Rotating before bounding: eight Majorana fermions with seven couplings

The γᵢ are Hermitian, with γᵢγⱼ + γⱼγᵢ = 2δᵢⱼ, and act on 16 states, of both fermion parities. A string is a Hermitian product such as iγ₁γ₂, and squares to 1. Enclose the lowest eigenvalue E₀ of
  (a) H = 3iγ₂γ₇ + iγ₃γ₅ + 2γ₁γ₂γ₄γ₅ − 2γ₂γ₃γ₆γ₈ − 3γ₂γ₄γ₅γ₇ − 3γ₂γ₅γ₆γ₇ − 2γ₃γ₄γ₅γ₈
  (b) H = iγ₂γ₇ − iγ₃γ₅ + 3γ₁γ₂γ₄γ₅ + 2γ₂γ₃γ₆γ₈ + 2γ₂γ₄γ₅γ₇ − 2γ₂γ₅γ₆γ₇ − γ₃γ₄γ₅γ₈

Bounds, including intermediate ones, are rounded outwards (lower ones down, upper ones up). Percentages come from the rounded numbers as printed.

(a) A sum Σ aP of mutually anticommuting strings squares to Σ a², so it is at least −√(Σ a²). Splitting the terms into such groups,
  iγ₃γ₅ − 3γ₂γ₄γ₅γ₇ − 3γ₂γ₅γ₆γ₇ ≥ −√(1 + 9 + 9) = −√19
  2γ₁γ₂γ₄γ₅ + 3iγ₂γ₇ − 2γ₂γ₃γ₆γ₈ ≥ −√(4 + 9 + 4) = −√17
  −2γ₃γ₄γ₅γ₈ ≥ −2
and E₀ ≥ −2 − √17 − √19 ≥ −10.4821.

A unitary U = exp(iθG/2) keeps the spectrum but changes this bound, so G and θ can be chosen to improve it. A string P that anticommutes with G becomes U†PU = cP + i·sPG, where c = cos θ and s = sin θ. G = iγ₂γ₃γ₄γ₆γ₇γ₈ with c = 0.96, s = 0.28 sends
  iγ₃γ₅ → (24i/25)γ₃γ₅ − (7i/25)γ₂γ₄γ₅γ₆γ₇γ₈, −3γ₂γ₄γ₅γ₇ → −2.88γ₂γ₄γ₅γ₇ − 0.84γ₃γ₅γ₆γ₈, −3γ₂γ₅γ₆γ₇ → −2.88γ₂γ₅γ₆γ₇ + 0.84γ₃γ₄γ₅γ₈, −2γ₃γ₄γ₅γ₈ → −1.92γ₃γ₄γ₅γ₈ − 0.56γ₂γ₅γ₆γ₇
and gives H′ = 3iγ₂γ₇ + (24i/25)γ₃γ₅ − (7i/25)γ₂γ₄γ₅γ₆γ₇γ₈ + 2γ₁γ₂γ₄γ₅ − 2γ₂γ₃γ₆γ₈ − 2.88γ₂γ₄γ₅γ₇ − 0.84γ₃γ₅γ₆γ₈ − 3.44γ₂γ₅γ₆γ₇ − 1.08γ₃γ₄γ₅γ₈.

Grouping again,
  (24i/25)γ₃γ₅ − 2.88γ₂γ₄γ₅γ₇ − 3.44γ₂γ₅γ₆γ₇ ≥ −4.588
  2γ₁γ₂γ₄γ₅ + 3iγ₂γ₇ − 2γ₂γ₃γ₆γ₈ ≥ −4.124
  −1.08γ₃γ₄γ₅γ₈ − 0.84γ₃γ₅γ₆γ₈ − (7i/25)γ₂γ₄γ₅γ₆γ₇γ₈ ≥ −1.397
so E₀ ≥ −10.109.

For an upper bound, use the original H and start from the uniform mixture with iγ₄γ₅ = 1, iγ₂γ₇ = iγ₃γ₈ = −1. Apply U in turn for
  G = iγ₄γ₆, c₁ = 15/17, s₁ = −8/17
  G = γ₁γ₄γ₅γ₇, c₂ = 12/13, s₂ = 5/13
  G = γ₃γ₆γ₇γ₈, c₃ = 12/13, s₃ = −5/13
  G = γ₂γ₃γ₄γ₇, c₄ = 12/13, s₄ = 5/13
Only products of the fixed strings have nonzero means in the starting state, so ⟨iγ₂γ₇⟩ = −c₂c₃ = −144/169, ⟨iγ₃γ₅⟩ = −c₁c₂c₃s₄ = −10800/37349, ⟨γ₁γ₂γ₄γ₅⟩ = −s₂ = −5/13, ⟨γ₂γ₃γ₆γ₈⟩ = −c₂s₃ = 60/169, ⟨γ₂γ₄γ₅γ₇⟩ = c₁c₂c₃c₄ = 25920/37349, ⟨γ₂γ₅γ₆γ₇⟩ = −s₁ = 8/17, ⟨γ₃γ₄γ₅γ₈⟩ = c₁ = 15/17. This gives ⟨H⟩ = 3·(−144/169) − 10800/37349 + 2·(−5/13) − 2·(60/169) − 3·(25920/37349) − 3·(8/17) − 2·(15/17) ≤ −9.5831.

Hence −10.109 ≤ E₀ ≤ −9.5831, a gap of 5.5% of the trial energy's depth below the spectrum's mean (at 0). Numerically (uncertified) E₀ ≈ −9.6745, so the lower bound has 83% of the slack.

(b) Grouping the terms,
  −iγ₃γ₅ + 3γ₁γ₂γ₄γ₅ + 2γ₂γ₄γ₅γ₇ + 2γ₂γ₃γ₆γ₈ ≥ −√(1 + 9 + 4 + 4) = −3√2
  −2γ₂γ₅γ₆γ₇ − γ₃γ₄γ₅γ₈ ≥ −√(4 + 1) = −√5
  iγ₂γ₇ ≥ −1
and E₀ ≥ −1 − 3√2 − √5 ≥ −7.4788.

G = γ₁γ₄γ₅γ₇ with c = 0.96, s = −0.28 sends
  iγ₂γ₇ → (24i/25)γ₂γ₇ + 0.28γ₁γ₂γ₄γ₅, −iγ₃γ₅ → −(24i/25)γ₃γ₅ + 0.28γ₁γ₃γ₄γ₇, 3γ₁γ₂γ₄γ₅ → 2.88γ₁γ₂γ₄γ₅ − (21i/25)γ₂γ₇, 2γ₂γ₄γ₅γ₇ → 1.92γ₂γ₄γ₅γ₇ + (14i/25)γ₁γ₂
and gives H′ = (3i/25)γ₂γ₇ + 3.16γ₁γ₂γ₄γ₅ − (24i/25)γ₃γ₅ + 0.28γ₁γ₃γ₄γ₇ + 2γ₂γ₃γ₆γ₈ + 1.92γ₂γ₄γ₅γ₇ + (14i/25)γ₁γ₂ − 2γ₂γ₅γ₆γ₇ − γ₃γ₄γ₅γ₈.

Grouping again,
  (14i/25)γ₁γ₂ + (3i/25)γ₂γ₇ + 0.28γ₁γ₃γ₄γ₇ ≥ −0.638
  −(24i/25)γ₃γ₅ + 3.16γ₁γ₂γ₄γ₅ + 1.92γ₂γ₄γ₅γ₇ + 2γ₂γ₃γ₆γ₈ ≥ −4.313
  −2γ₂γ₅γ₆γ₇ − γ₃γ₄γ₅γ₈ ≥ −2.237
so E₀ ≥ −7.188.

For an upper bound, use the original H and start from the uniform mixture with iγ₄γ₅ = iγ₂γ₇ = −1, iγ₃γ₈ = 1. Apply U in turn for
  G = iγ₁γ₇, c₁ = 21/29, s₁ = 20/29
  G = iγ₂γ₃γ₄γ₆γ₇γ₈, c₂ = 4/5, s₂ = −3/5
  G = γ₃γ₆γ₇γ₈, c₃ = 4/5, s₃ = 3/5
  G = γ₂γ₃γ₄γ₇, c₄ = 12/13, s₄ = 5/13
Then ⟨iγ₂γ₇⟩ = −c₁c₃ = −84/145, ⟨iγ₃γ₅⟩ = c₁c₂c₃s₄ = 336/1885, ⟨γ₁γ₂γ₄γ₅⟩ = −s₁ = −20/29, ⟨γ₂γ₃γ₆γ₈⟩ = −c₁s₃ = −63/145, ⟨γ₂γ₄γ₅γ₇⟩ = −c₁c₂c₃c₄ = −4032/9425, ⟨γ₂γ₅γ₆γ₇⟩ = −s₂ = 3/5, ⟨γ₃γ₄γ₅γ₈⟩ = c₂ = 4/5. This gives ⟨H⟩ = −84/145 − 336/1885 + 3·(−20/29) + 2·(−63/145) + 2·(−4032/9425) − 2·(3/5) − 4/5 ≤ −6.5510.

Hence −7.188 ≤ E₀ ≤ −6.5510, a gap of 9.7% of the trial energy's depth below the spectrum's mean (at 0). Numerically E₀ ≈ −6.7064, so the lower bound has 76% of the slack.